A moment bootstrap for the site-dependent Hubbard model on the two-leg ladder at n = 3/2

Spin-½ electrons move on an infinite one-dimensional lattice with sites A, B, C and D in each cell. Each cell's bonds, with the far end's cell offset in brackets, are of two types:
  α (legs): A–C, B–D, C–A(1), D–B(1), with t = 1
  β (rungs): A–B, C–D, with t = 0.7
Each site has three bonds.

  H = −Σ_bonds t T_ij + Σ_sites U d_i,

with T_ij = Σ_σ (c†_iσ c_jσ + h.c.), n_i = n_i↑ + n_i↓ and d_i = n_i↑ n_i↓. Here U = 2 on A and D; U = −2 on B and C. There are n = 3/2 electrons per site, or 6 per cell, and e is the ground-state energy per site. Which families of operators raise the lower bound on e most?

Bounds on e are rounded outwards (lower ones down, upper ones up). Gaps and percentages come from the rounded bounds.

For any operators O_a, the matrix ⟨O_a† O_b⟩ is positive semidefinite. The expectation values (moments) of a ground state averaged over the symmetries of H obey this. So the least energy of all symmetric moments that do, and that have the given density, is a lower bound, which a sum of squares certifies. Sites are named by position, so B1 is site B of cell 1. The equations of motion
  [c↑(A1), H] = −[c↑(C0) + c↑(C1)] + 2 n↓(A1) c↑(A1) − 0.7 c↑(B1),
  [c↑(B1), H] = −[c↑(D0) + c↑(D1)] − 0.7 c↑(A1) − 2 n↓(B1) c↑(B1)
suggest which O to try.

Positive density matrices on single bonds, kept throughout, give e ≥ −1.68003. At that optimum the amplitudes g = ⟨c†_i↑ c_j↑⟩ around site A have Σg² = 3 × 0.201² ≈ 0.121, within Pauli's limit ⟨n↑⟩(1 − ⟨n↑⟩) = 0.601 × 0.399 ≈ 0.240. Operators are taken from windows: those of radius 0 to 5, counted in bonds, around the sites A0 C0 hold 2, 6, 10, 14, 18 and 22 sites. Taking as O every c_i and c†_i in the largest window gives −1.47685. That optimum has Σg² = 3 × 0.145² ≈ 0.063. The site is empty, spin up, spin down or doubly occupied with probabilities 0.0004, 0.4133, 0.4133 and 0.1730, for which Cauchy–Schwarz allows 0.4133(√0.0004 + √0.1730)² ≈ 0.079. Adding b_iσ = (2n_i,−σ − 1)c_iσ gives −1.38280. With windows of radius 0, 1, 2, 3 and 5 this bound is −1.68003, −1.43122, −1.39930, −1.38540 and −1.38280.

Upper bounds come from trial states. Uncorrelated sites, filled at random so as to minimize just the on-site terms, have energy −1. A Hartree–Fock state in a tripled cell (local spins up to 0.40, hardly any net spin, densities that differ by up to 0.06 on equivalent sites) gives e ≤ −1.31373. Matrix-product states of bond dimension 16, 40 and 100 give e ≤ −1.32968, −1.33211 and −1.33287. A gap is the distance from a lower bound to −1.33287, relative to the energy −1 + 1.33287 = 0.33287 gained over the uncorrelated sites.

Each round now tries every remaining family and keeps the best. One-site operators fill the window of radius 2, and the others that of radius 1, which has 6 bonds. Here a pair i, j is a bond; l is two bonds from i; ñ_i = n_i − 1; S is the spin. Adjoints and all spin components are included. The 4-site ρ is the density matrix of the sites A0 B0 C0 D0. A ground state also has ⟨[H, O]⟩ = 0, which is tried for number-conserving O of low degree whose equation needs no new moments. Each entry is the rise of the rounded lower bound, in percent of the distance 0.04993 from −1.38280 to the upper bound, and 0 stands for anything under 0.05.
family | new moments at first | round 1 | round 2 | round 3 | round 4 | round 5 | round 6
{n_i, n_i², S_i, c†_i c_j} | 140 | 0.4 | 0 | 0.1 | 0 | 0 | 0
{c_i c_i, c_i c_j} | 50 | 0 | 0 | 0.1 | 0 | 0.1 | 0
ñ_i c_j | 180 | 6.9 | 5.8 | kept | kept | kept | kept
S_i c_j | 200 | 21.5 | kept | kept | kept | kept | kept
c†_i c_j c_j | 180 | 5.5 | 2.5 | 2.1 | kept | kept | kept
S_i S_j | 23 | 0 | 0 | 0 | 0 | 0 | 0
S_i b_j | 200 | 12.4 | 1.7 | 0.6 | 0.2 | 0.3 | 0.3
ñ_i c_l | 224 | 3.0 | 0.8 | 1.9 | 1.2 | 0.7 | 0.8
S_i S_l | 36 | 0 | 0 | 0 | 0 | 0 | 0
4-site ρ | 482 | 4.1 | 3.8 | 0.8 | 1.0 | 1.6 | kept
⟨[H, O]⟩ = 0 | 0 | 0.3 | 0.6 | 0.4 | 2.1 | kept | kept
Once c†_i c_j c_j is in, the gain from ⟨[H, O]⟩ = 0 grows from 0.4% to 2.1%. Once ñ_i c_j is in, the gain from ñ_i c_l grows from 0.8% to 1.9%. Most of what S_i b_j offered in round 1 is also supplied by S_i c_j.

In the ladder each row adds to those above it. The last columns are some uncertified means at one optimum. Sums and limits use their unrounded values.
added | moments | largest matrix | seconds for this solve alone | lower bound | gap | d_i on A and D | d_i on B and C | T_ij on α | T_ij on β | S_i·S_j on β | Σg² | its Cauchy–Schwarz limit
bonds only | 24 | 4 | <0.1 | −1.68003 | 104% | 0.202 | 0.798 | 0.804 | 0.804 | 0.000 | 0.121 | 0.081
c_i | 54 | 22 | <0.1 | −1.47685 | 43% | 0.173 | 0.868 | 0.579 | 0.579 | −0.006 | 0.063 | 0.079
b_i | 124 | 44 | <0.1 | −1.38280 | 15% | 0.203 | 0.848 | 0.564 | 0.494 | −0.070 | 0.055 | 0.152
S_i c_j | 324 | 56 | 0.1 | −1.37208 | 12% | 0.202 | 0.848 | 0.558 | 0.481 | −0.032 | 0.053 | 0.157
ñ_i c_j | 544 | 68 | 0.3 | −1.36918 | 11% | 0.202 | 0.848 | 0.557 | 0.476 | −0.032 | 0.053 | 0.159
c†_i c_j c_j | 804 | 80 | 0.5 | −1.36815 | 11% | 0.202 | 0.848 | 0.554 | 0.479 | −0.034 | 0.053 | 0.159
⟨[H, O]⟩ = 0 | 804 | 80 | 0.5 | −1.36710 | 10% | 0.207 | 0.847 | 0.558 | 0.483 | −0.034 | 0.053 | 0.164
4-site ρ | 1174 | 80 | 2 | −1.36630 | 10% | 0.208 | 0.846 | 0.558 | 0.485 | −0.035 | 0.054 | 0.166
ñ_i c_l | 1508 | 92 | 3 | −1.36589 | 9.9% | 0.207 | 0.847 | 0.558 | 0.481 | −0.035 | 0.053 | 0.165
all the others at once | 2091 | 104 | 5 | −1.36576 | 9.9% | 0.207 | 0.847 | 0.558 | 0.481 | −0.035 | 0.053 | 0.165

From the bound −1.36589 after round 6, leaving out c_i costs 0.05132; b_i costs 0.02207; S_i c_j costs 0.00656; c†_i c_j c_j costs 0.00157; ñ_i c_j costs 0.00148; ⟨[H, O]⟩ = 0 costs 0.00118; 4-site ρ costs 0.00084; ñ_i c_l costs 0.00041.

The gap 0.03289 of the best bound splits among the terms of H by the difference of their uncertified means:
term | coefficient per site | mean in the bound | in the best trial state | part of the gap
d_i on A and D | 1 | 0.20736 | 0.19578 | −0.0116
d_i on B and C | −1 | 0.84677 | 0.85762 | −0.0109
T_ij on α bonds | −1 | 0.55787 | 0.48972 | 0.0682
T_ij on β bonds | −0.35 | 0.48135 | 0.51804 | −0.0128

Result: −1.36576 ≤ e ≤ −1.33287, a gap of 9.9%. The best mean-field energy found, −1.31373, is too high by 0.01914 to 0.05203.